Bose–Bose mixture on the square lattice at filling 1/2 + 1/2

Each site of the infinite square lattice holds any number of bosons a and b, with n = n_a + n_b. A site has 4 neighbours.
H = −Σ_⟨ij⟩ K_ij + Σ u_i, with K_ij = a_i†a_j + ¼b_i†b_j + h.c. and u = 4n_a(n_a − 1) + 4n_b(n_b − 1) + 16n_a n_b.
Bound e, the lowest energy per site at mean density ⟨n_a⟩ = 1/2 and ⟨n_b⟩ = 1/2.

Bounds and percentage ranges are rounded outwards (lower ends down, upper ends up). Gaps and other percentages come from the printed numbers.

Anderson's bound writes H as a sum of overlapping cluster Hamiltonians h, each at least its lowest level. A chemical potential handles the density: replacing u by v = u + 0.94n_a − 1.29n_b shifts e by −0.175. Each h conserves N = Σ n, so small N can be diagonalized (levels at or near the minimum are rounded down, to certified floors). For the tail of large N, h is bounded by a sum of one-site floors, since K_ij ≤ κ_i + κ_j with κ = n_a + ¼n_b, and minimizing over the composition gives u ≥ 4n² − 4n. Of the coefficients of n_a and n_b, the lower is used for n.
A bond has h = −K₁₂ + ¼(v₁ + v₂). On |a, b⟩, |ab, 0⟩ (symmetrized) it is [−0.0875, −5/4; −5/4, 3.9125]. For N = 0…2 the lowest levels, with their (N_a, N_b), are 0, −0.765 (1, 0), −0.7661 (2, 0). For whole n the floor is n² − 1.765n ≥ n − 1.765 on each end, so h ≥ N − 3.53, which is at least −0.53 from N = 3 on. So e ≥ 0.175 + 2 × (−0.7661) ≥ −1.358.

For the star of bonds around a site, let h be 0.63u − 1.11n_a − 2.16n_b at the centre, plus the mean of 0.37u + 0.18n_a − 0.53n_b − 2K over its 4 neighbours. For N = 0…10 the lowest levels, with their (N_a, N_b), are 0, −2.19 (0, 1), −2.388 (0, 2), −2.611 (3, 0), −2.787 (4, 0), −2.7888 (5, 0), −2.597 (6, 0), −2.215 (7, 0), −1.654 (8, 0), −0.915 (9, 0), 0.007 (10, 0). For whole n the floor is 2.52n² − 5.63n ≥ n − 4.11 on the centre and 0.37n² − 0.825n ≥ n − 2.17 on each of 4 tips, so h ≥ N − 12.79, which is at least −1.79 from N = 11 on. The stars add up to H with u replaced by u − 0.93n_a − 2.69n_b, so e ≥ 1.81 − 2.7888 ≥ −0.979.

Trial states bound e from above. The best Gutzwiller product of one-site states that was found without phase separation has probabilities P(0), P(1), … ≈ 0.083, 0.836, 0.079, 0.002, <0.001, … with |⟨a⟩| = 0.48 and |⟨b⟩| = 0.35. From its unrounded amplitudes, on-site energy 0.784 and hopping −1.041 give e ≤ −0.257. Products of clusters of 2 sites, holding 1/4 of the bonds, give −0.321. Those of 3 sites, holding 1/3 of the bonds, give −0.366. Separating the species, each at density 1, in a cluster product and a Mott state dressed with particle–hole pairs, gives 1/2 × (−1.5614) + 1/2 × (−0.0608), or e ≤ −0.811.

In the table, a cluster's bonds first have equal weights within a class, each with its share of its ends. Then each u, n_a, n_b and bond gets its own weight. The chemical potential is optimized for every entry. Sectors up to the listed N are certified one by one, on symmetric states, which hold the lowest level by Perron–Frobenius. Gaps from the reweighted bounds to −0.811 are relative to T = 1.66, the size of the retained hopping energy in the phase-separated state.
clusters | sites | N ≤ | states in the largest sector | e ≥ (equal) | e ≥ (reweighted) | gap | seconds
bonds | 2 | 18 | 50 | −1.355 | −1.355 | 33% | 0.5
pairs of adjacent bonds | 3 | 6 | 52 | −1.155 | −1.134 | 19% | 0.2
4-rings | 4 | 8 | 177 | −1.059 | −1.059 | 15% | 0.3
stars | 5 | 9 | 581 | −0.989 | −0.976 | 9.9% | 1

Once averaged over the lattice's symmetries, a state has the same ⟨n⟩, ⟨u⟩ and ⟨K⟩ throughout each class, and reweighting exploits that. The optimum of the equally weighted stars has these uncertified averages:
part | averages | its best share of the class's u or K
α: 1 site of degree 4 | ⟨n⟩ = 1.00, ⟨u⟩ = 0.87 | 0.63
β: 4 sites of degree 1 | ⟨n⟩ = 1.00, ⟨u⟩ = 0.68 | 0.37
4 bonds α–β | ⟨K⟩ = 0.88 | 1.00
After reweighting, ⟨u⟩ = 0.78 on sites and ⟨K⟩ = 0.88 on bonds. Leaving the weights of n or of u unoptimized gives −0.985 or −0.989. With all weights free, also making equivalent sites agree on every P(n) up to n = 4 adds nothing visible. At the reweighted optimum (−0.976) the 5-site cluster has N = 5. Thus −0.976 ≤ e ≤ −0.811, and the Gutzwiller bound is too high by 33% to 44% of T.

With the hopping scaled by s, using reweighted stars:
s | e ≥ | Gutzwiller e ≤
1/4 | −0.045 | 0.000
1/2 | −0.230 | 0.000
3/4 | −0.562 | −0.052
5/4 | −1.434 | −0.559
3/2 | −1.919 | −0.926
2 | −2.952 | −1.786
As e is concave in s, the true hopping energy at s = 1 is at least (−2.952 + 0.811)/1 = −2.141 and at most (−0.811 + 0.23)/0.5 = −1.162.